Relaxation rate of a facilitated spin chain

In equilibrium the sites of an infinite chain independently hold 0 or 1, with probabilities 1/4 and 3/4. Site i is redrawn at rate 1 if at least one of the sets {i + 1}, {i − 1, i + 3} and {i + 2, i + 3} holds only 1's, and is frozen otherwise. Bound the generator's gap Δ.

All bounds are rounded outwards (lower ones down, upper ones up). The percentage width comes from the printed bounds, as does the percentage after “at least”, which is rounded down.

Minus the generator is H = Σhᵢ, where hᵢ = g(1 − average over site i), and the rate g depends on the context, which is written with a dot for that site. A site with 111 on its right is always mobile, so that string can spread to free any site, and only constants are invariant.

On 2 free sites (in parentheses) between fixed ones, the nonzero blocks of H are
0(00,01,10,11)011 (and 4 more with this spectrum): [[3,−3,0,0], [−1,4,0,−3], [0,0,3,−3], [0,−1,−1,2]]/4, eigenvalues 0, 1/2, 1, 3/2
0(00,01,10,11)110 (and 4 more with this spectrum): [[6,−3,−3,0], [−1,4,0,−3], [−1,0,4,−3], [0,−1,−1,2]]/4, eigenvalues 0, 1 (×2), 2
0(01,11)000 (and 4 more with this spectrum): [[3,−3], [−1,1]]/4, eigenvalues 0, 1
0(01,10,11)001 (and 1 more with this spectrum): [[3,0,−3], [0,3,−3], [−1,−1,2]]/4, eigenvalues 0, 3/4, 5/4

On 3 free sites, the slowest blocks of H are
0(000,001,010,011,100,101,110,111)011 (and 1 more with this spectrum): [[3,−3,0,0,0,0,0,0], [−1,4,0,−3,0,0,0,0], [0,0,6,−3,0,0,−3,0], [0,−1,−1,5,0,0,0,−3], [0,0,0,0,6,−3,−3,0], [0,0,0,0,−1,4,0,−3], [0,0,−1,0,−1,0,5,−3], [0,0,0,−1,0,−1,−1,3]]/4, characteristic polynomial x(x − 1)(2x − 3)(128x⁵ − 832x⁴ + 2008x³ − 2216x² + 1098x − 189), eigenvalues 0, 0.363, 0.812, 1, 1.18, …
0(000,001,010,011,100,101,110,111)100 (and 1 more with this spectrum): [[3,−3,0,0,0,0,0,0], [−1,7,0,−3,0,−3,0,0], [0,0,6,−3,0,0,−3,0], [0,−1,−1,5,0,0,0,−3], [0,0,0,0,3,−3,0,0], [0,−1,0,0,−1,5,0,−3], [0,0,−1,0,0,0,4,−3], [0,0,0,−1,0,−1,−1,3]]/4, characteristic polynomial x(2x − 1)(x − 1)(2x − 3)(8x² − 20x + 9)(8x² − 28x + 21), eigenvalues 0, 1/2, (5 − √7)/4, 1, (7 − √7)/4, …
0(001,011,101,111)000 (and 3 more with this spectrum): [[3,−3,0,0], [−1,4,0,−3], [0,0,3,−3], [0,−1,−1,2]]/4, eigenvalues 0, 1/2, 1, 3/2

A short certificate, checked exactly, is M = 0.13{h₁,h₂} + 0.22{h₂,h₃} + 0.65{h₃,h₄} + 0.4{h₁,h₃} + 0.6{h₂,h₄} + {h₁,h₄} + ΣᵢΣ_P aᵢ(P) Pᵢ ≥ 0, where h = ΣP, with one projector P for each context:
context | a₁, a₂, a₃, a₄ | 1 − Σa
0·011 | 0.44, 0.39, −0.47, 0.29 | 0.35
0·100 | 0.03, 0.1, 0.15, 0.37 | 0.35
0·101 | −0.22, 0.05, 0.45, 0.37 | 0.35
0·110 | 0.05, 0.05, 0.3, 0.25 | 0.35
0·111 | 0.2, −0.1, 0.4, 0.15 | 0.35
1·001 | 1.1, −0.65, 0.05, 0.15 | 0.35
1·011 | 0.3, 0.6, −0.4, 0.15 | 0.35
1·100 | 0.01, 0.1, 0.2, 0.34 | 0.35
1·101 | 0.15, −0.05, 0.2, 0.35 | 0.35
1·110 | 0.05, 0.2, 0.3, 0.1 | 0.35
1·111 | −0.05, 0.1, 0.2, 0.4 | 0.35
The anticommutators have total weight 1 at each distance up to 3, as in H², and farther terms commute and have products ≥ 0. So the translates of M add up to at most H² − 0.35H, and Δ ≥ 0.35.

Upper bounds. A test function Σₓe^(ikx)uₓ gives Δ ≤ f/S, its Dirichlet form over its variance, per site. Below, [w] is 1 where the string w occurs and 0 elsewhere. For u = [000000] at k = 0, f sums probability × rate × |change|² over one direction of each move that contributes: 00000(1→0)011 27/262144 × 1/4 × 4; 00000(1→0)1 9/16384 × 1/4 × 1; 10000(1→0)011 81/262144 × 1/4 × 1. S is the Fourier sum of the covariances at all distances, and both come from unrounded values. The best few distinct bounds from each length of string, with k the best multiple of π/2 or π/3 for each u:
u | mean | covariance at distance 0, 1, … | k | S | f | Δ ≤
[0] | 1/4 | 3/16 | 0 | 3/16 | 711/4096 | 237/256
[10] | 3/16 | 39/256, −9/256 | π | 57/256 | 891/4096 | 297/304
[11] | 9/16 | 63/256, 27/256 | 0 | 117/256 | 495/1024 | 55/52
[000] | 1/64 | 63/4096, 15/4096, 3/4096 | 0 | 99/4096 | 441/16384 | 49/44
[101] | 9/64 | 495/4096, −81/4096, 27/4096 | π | 711/4096 | 2835/16384 | 315/316
[0000] | 1/256 | 255/65536, 63/65536, 15/65536, 3/65536 | 0 | 417/65536 | 333/65536 | 111/139
[00000] | 1/1024 | 0.000976, 0.000243, 0.0000601, 0.0000143, … | 0 | 1695/1048576 | 333/262144 | 444/565
[000000] | 1/4096 | 0.000244, 0.0000610, 0.0000152, 3.76×10⁻⁶, … | 0 | 6813/16777216 | 333/1048576 | 592/757
Optimizing u on 2, 3, 7, 9 sites (2, 4, 64, 256 parameters, 0.5 s) gives Δ ≤ 0.895, 0.872, 0.544, 0.510 at k = 0.

Lower bounds. Let εₘ be the least nonzero level of m consecutive terms with the worst fixed boundary. Terms more than 3 apart commute, so their products are ≥ 0, and ‖h‖ ≤ 1. Squaring the block and adding its translates, as Knabe did, then gives Δ ≥ (mεₘ − 3²)/(m − 3), which no length below makes positive. More flexibly, a semidefinite program makes Σᵢⱼhᵢhⱼ/(m − |i − j|) − γΣhᵢ/m + Y⊗1 − 1⊗Y ≥ 0 on the block, where Y acts on the excited states of m − 1 terms, within each class of strings that they connect. Over all translates Y cancels and only distant products are missing, so H² ≥ γH and Δ ≥ γ.
m | largest matrix | εₘ ≥ | that boundary | unknowns in Y | γ | seconds
4 | 16 | 0.3631 | 0…011 | 342 | 0.418 | 0.2
5 | 32 | 0.3631 | 0…011 | 1490 | 0.436 | 2
6 | 64 | 0.3581 | 0…011 | 6210 | 0.438 | 55
7 | 128 | 0.3560 | 0…011 | – | not run | 0.1
8 | 256 | 0.3550 | 0…011 | – | not run | 0.5

What mattered at m = 5. Each version of that inequality is limited by a worst block state (uncertified), whose products at distance 0, 1, … add up to about the best γ, in units of its energy. With Y = 0 it has 9, 6, 4, 61, 20% of its energy on successive terms, whereas Y forces equal shares.
version | % of its energy in the leading contexts | products by distance | γ
Y = 0 | 0·101: 61, 0·011: 24, 1·001: 7, 0·110: 3, the rest: 5 | 1.0000, −0.3989, −0.1496, −0.4274, 0.0097 | 0.0337
no products beyond distance 3 | 0·011: 38, 0·101: 23, 0·111: 18, 0·110: 8, the rest: 13 | 1.000, −0.136, −0.291, −0.151 | 0.421
full | 0·011: 38, 0·101: 23, 0·111: 18, 0·110: 8, the rest: 13 | 1.000, −0.126, −0.303, −0.144, 0.009 | 0.436

So 0.438 ≤ Δ ≤ 0.510, a width of 14% of the upper bound. The level ε₈ ≤ 0.3551, with <1, 1, 1, 4, 10, 10, 51, 23% of its energy on successive terms, lies at least 18% below Δ: the ends put it inside the bulk gap.